The dipole moment μ_z of BeB⁺ from density matrices under an energy cap

BeB⁺ has a bond of 2.21 Å, with z pointing from Be to B. Ĥ is the Coulomb Hamiltonian of 4 electrons (4 more are frozen) in 8 orbitals: 3σ² 4σ² of Hartree–Fock (RHF) in cc-pVDZ, and the 6 virtual combinations closest to the ANO-RCC-MB space. Its rounded integrals define a finite-basis problem, not the continuum one. Energies are in mEh, with totals counted from E(RHF) = −38.854 Eh. The Fock levels are 3σ −799 (74% on B), 4σ −543 (55% on B), 5σ −229 (72% on Be), 1π −196 (51% on B), 2π −85 (51% on Be) and 6σ 79 (57% on Be). Percentages are uncertified weights of orbitals on atoms and, below, of vectors in excitations i → a of the RHF determinant (only the largest are listed).

ψ is the lowest of 104 ¹A₁ states (in C₂v), and A is the dipole moment μ_z, Σqz over all charges q, about the centre of nuclear charge (in D). Operators are projected on these states. Enclose ⟨A⟩ in ψ by semidefinite programs over the 352 elements of the one- and two-electron density matrices, given the electron number N, the spin S and an upper bound U on the energy. Bounds are rounded outwards. Widths are taken from the printed bounds; other table entries, intermediate steps and diagnostics use unrounded values.

The one-electron matrix of A has the rounded eigenvalues −7.71, −4.82 (×2), −2.52, 3.26, 6.09 (×2), 9.95, and the frozen electrons add 2.36. Filling the unrounded ones from either end with 2 pairs gives A₋ = −22.8 ≤ A ≤ A₊ = 34.5. Shell by shell, RHF gives 2.364 (frozen electrons) − 2×2.589 (3σ) − 2×0.444 (4σ) ≈ −3.70. Every state has ⟨O†O⟩ ≥ 0 for O ~ aa (D), a†a† (Q) and a†a (G), and ⟨O†O + OO†⟩ ≥ 0 for aaa (T1) and a†aa (T2). For O ~ a†a that keep its spin and spatial symmetry, the eigenstate ψ also obeys 8 Brillouin equations ⟨[Ĥ, O]⟩ = 0 (B) and, being the lowest, stability, ⟨[O†, [Ĥ, O]]⟩ ≥ 0 (St). So ⟨A⟩ lies between the extremes of A over all density matrices that pass these tests and have ⟨Ĥ⟩ ≤ U; no gap is needed. With U = −81.59, from full CI, verified dual solutions give these intervals, whose widths are in units of 2.30, the distance from RHF's −3.70 to the uncertified true −1.40:
conditions | largest block | seconds | energy ≥ | ⟨A⟩ | width
D and occupations ≤ 2 | 16 | 0.38 | −404 | [−16.9, 18.3] | 15
DQ | 16 | 0.43 | −201 | [−9.5, 7.9] | 7.6
DQG | 24 | 0.95 | −91.5 | [−4.5, 1.5] | 2.6
DQG + B | 24 | 1.1 | −91.5 | [−3.0, 0.3] | 1.4
DQG + T1 + T2 | 160 | 29 | −81.87 | [−2.0, −0.8] | 0.52
DQG + T1 + T2 + B | 160 | 26 | −81.87 | [−1.68, −1.12] | 0.24

B removes 45% of the DQG width. It cannot raise the energy bound, since the relaxed set is closed under orbital rotations. T1 and T2 take the distance from that bound to U from 9.91 to 0.28, for which a square-root law predicts a width of 6×√(0.28/9.91) ≈ 1.0; it is 1.2. Keeping occupations between 0 and 2, DQG + B gives [−5.3, 3.2] without D, [−3.3, 0.4] without Q and [−6.4, 5.8] without G.

On states of this N and S, with the squares O†O sorted by O's spin, the DQG certificates read, with rounded multipliers, A + 4.5 ⪰ 0.159(U − Ĥ) + squares, whose mean in ψ includes 42% from singlet G, 17% from singlet Q and 16% from singlet D; and 1.5 − A ⪰ 0.138(U − Ĥ) + squares, whose mean in ψ includes 60% from singlet G, 21% from singlet D and 11% from triplet G. DQG's extreme one-electron density matrices (uncertified) differ most in:
element | of A | at the minimum | in ψ | at the maximum
4σ–5σ | 5.6 | −0.077 | 0.129 | 0.287
5σ | 4.89 | 0.110 | 0.177 | 0.312
4σ | −0.44 | 1.771 | 1.741 | 1.584
3σ–6σ | 0.3 | −0.010 | −0.045 | −0.059
The minimum has |⟨[Ĥ, O]⟩| = 120 for the rotation of 4σ into 5σ, and a violated doublet T2 condition, led by a†(3σ) a(4σ) a(3σ). The maximum has |⟨[Ĥ, O]⟩| = 130 for the rotation of 4σ into 5σ, and a violated doublet T2 condition, led by a†(4σ) a(3σ) a(5σ).

Looser caps give these intervals, beside the extremes over genuine states under the same cap:
cap U | all ¹A₁ states (uncertified) | DQG | DQG + B | DQG + B + St
none | – | [−22.8, 34.5] | [−19.0, 33.7] | [−10.5, 17.0]
0 (RHF) | [−10.3, 6.6] | [−10.5, 6.9] | [−6.1, 3.5] | [−6.1, 3.5]
−76.2 (CISD) | [−3.8, 0.8] | [−5.2, 2.2] | [−3.3, 0.7] | [−3.3, 0.7]
−81.59 (full CI) | [−1.51, −1.30] | [−4.5, 1.5] | [−3.0, 0.3] | [−3.0, 0.3]

Under the RHF cap, DQG + B gives a narrower interval than perfect knowledge of which density matrices belong to states would. With no cap, B and St leave 48% of DQG's interval, and B alone 92%. The RHF value, −3.702, is first excluded by DQG + B, and DQG + T1 + T2 + B proves that correlation in this space raises ⟨A⟩ by 2.02 to 2.59 D. ⟨A⟩ is negative, as DQG + T1 + T2 is the first to prove.